Ground-state positivity for a compass model in a field on a star with four arms

Each site has a spin ½ with Pauli matrices X, Y, Z, and a string is a product of these. Without a trial state, bound ⟨O⟩ from below in every ground state, for
  (a) H = −2Y₁Y₂ − 2Z₁Z₃ − 2X₁X₄ − 2X₁X₅ − Z₁ − Z₂ − Z₃ − Z₄ − Z₅
    O = Z₄
  (b) H = 2Y₁Y₂ + 2X₁X₃ + 2X₁X₄ + 2Z₁Z₅ − 2X₁ − X₂ − X₃ − X₄ − X₅
    O = X₅
  (c) H = X₁X₂ + X₁X₃ + Y₁Y₄ − Z₁Z₅ − Z₁ − Z₂ − Z₃ − Z₄ − Z₅
    O = −X₁X₂
  (d) H = Z₁Z₂ + X₁X₃ + Y₁Y₄ + X₁X₅ − 2Y₁ − Y₂ − Y₃ − Y₄ − Y₅
    O = Y₂

Lower bounds are rounded down. Percentages come from the rounded numbers as printed.

(a) No operator A can lower a ground state's energy E₀, so ⟨A†[H, A]⟩ = ⟨A†(H − E₀)A⟩ ≥ 0. Write Re for the Hermitian part. Squares have nonnegative means in any state. Take
  A₁ = 7X₄ + 3iY₄
    [H, A₁] = 12X₁Z₄ − 14iY₄ − 6X₄
    Re(A₁†[H, A₁]) = −84 + 36X₁X₄ + 116Z₄
  A₂ = 10Y₄ − 5iX₄ + 9iX₁Z₄
    A₂†A₂ = 206 − 100Z₄ − 180X₁X₄
Let W = 5Re(A₁†[H, A₁]) + A₂†A₂, and compare it with O term by term:
operator | coefficient in W | in 480·O
Z₄ | 5·116 − 100 = 480 | 480
X₁X₄ | 5·36 − 180 = 0 | 0
1 | 5·(−84) + 206 = −214 | 0
So 480·O = W + 214. As ⟨W⟩ ≥ 0, ⟨O⟩ ≥ 107/240 ≥ 0.4458.

Numerically (uncertified) the mean is 0.827, of which the bound proves 54%.

(b) Take
  A₁ = 7Z₅ − 3iY₅
    [H, A₁] = −12Z₁X₅ + 14iY₅ − 6Z₅
    Re(A₁†[H, A₁]) = −84 − 36Z₁Z₅ + 116X₅
  A₂ = 9 + 10Z₁Z₅ − 5iZ₁Y₅
    A₂†A₂ = 206 + 180Z₁Z₅ − 100X₅
Let W = 5Re(A₁†[H, A₁]) + A₂†A₂:
operator | in W | in 480·O
X₅ | 5·116 − 100 = 480 | 480
Z₁Z₅ | 5·(−36) + 180 = 0 | 0
1 | 5·(−84) + 206 = −214 | 0
So 480·O = W + 214. Thus ⟨O⟩ ≥ 107/240 ≥ 0.4458.

Numerically the mean is 0.864, of which the bound proves 52%.

(c) Take
  A₁ = 7Z₂ + 2iX₁Y₂
    [H, A₁] = −14iX₁Y₂ − 4Z₂ + 4Z₁Y₂Y₄ + 4Y₁Y₂Z₅ + 4Y₁Y₂ − 4X₁X₂
    Re(A₁†[H, A₁]) = −56 − 106X₁X₂ − 8Y₁Y₄ + 8Z₁Z₅ + 8Z₁ + 8Z₂
  A₂ = 4 − 10Z₁ − 5iY₁X₂ + 4iX₁Y₄ + 4Z₅
    A₂†A₂ = 173 + 100X₁X₂ + 80Y₁Y₄ − 80Z₁Z₅ − 80Z₁ + 32Z₅
Let W = 10Re(A₁†[H, A₁]) + A₂†A₂:
operator | in W | in 960·O
X₁X₂ | 10·(−106) + 100 = −960 | −960
Y₁Y₄ | 10·(−8) + 80 = 0 | 0
Z₁Z₅ | 10·8 − 80 = 0 | 0
Z₁ | 10·8 − 80 = 0 | 0
Z₂ | 10·8 = 80 | 0
Z₅ | 32 | 0
1 | 10·(−56) + 173 = −387 | 0
So 960·O = W + 387 − 80Z₂ − 32Z₅. As ⟨W⟩ ≥ 0 and no string's mean exceeds 1 in size, ⟨O⟩ ≥ (387 − 80 − 32)/960 = 55/192 ≥ 0.2864.

Numerically the mean is 0.329, of which the bound proves 87%.

(d) Take
  A₁ = 3X₂ − 4iZ₂
    [H, A₁] = 6iZ₁Y₂ + 6iZ₂ − 8X₂
    Re(A₁†[H, A₁]) = −48 − 18Z₁Z₂ + 50Y₂
  A₂ = 3X₂ − 2iZ₂ − 2iZ₁Y₂
    A₂†A₂ = 17 − 12Y₂ + 12Z₁Z₂
Let W = 2Re(A₁†[H, A₁]) + 3A₂†A₂:
operator | in W | in 64·O
Y₂ | 2·50 + 3·(−12) = 64 | 64
Z₁Z₂ | 2·(−18) + 3·12 = 0 | 0
1 | 2·(−48) + 3·17 = −45 | 0
So 64·O = W + 45. Thus ⟨O⟩ ≥ 45/64 ≥ 0.7031.

Numerically the mean is 0.923, of which the bound proves 76%.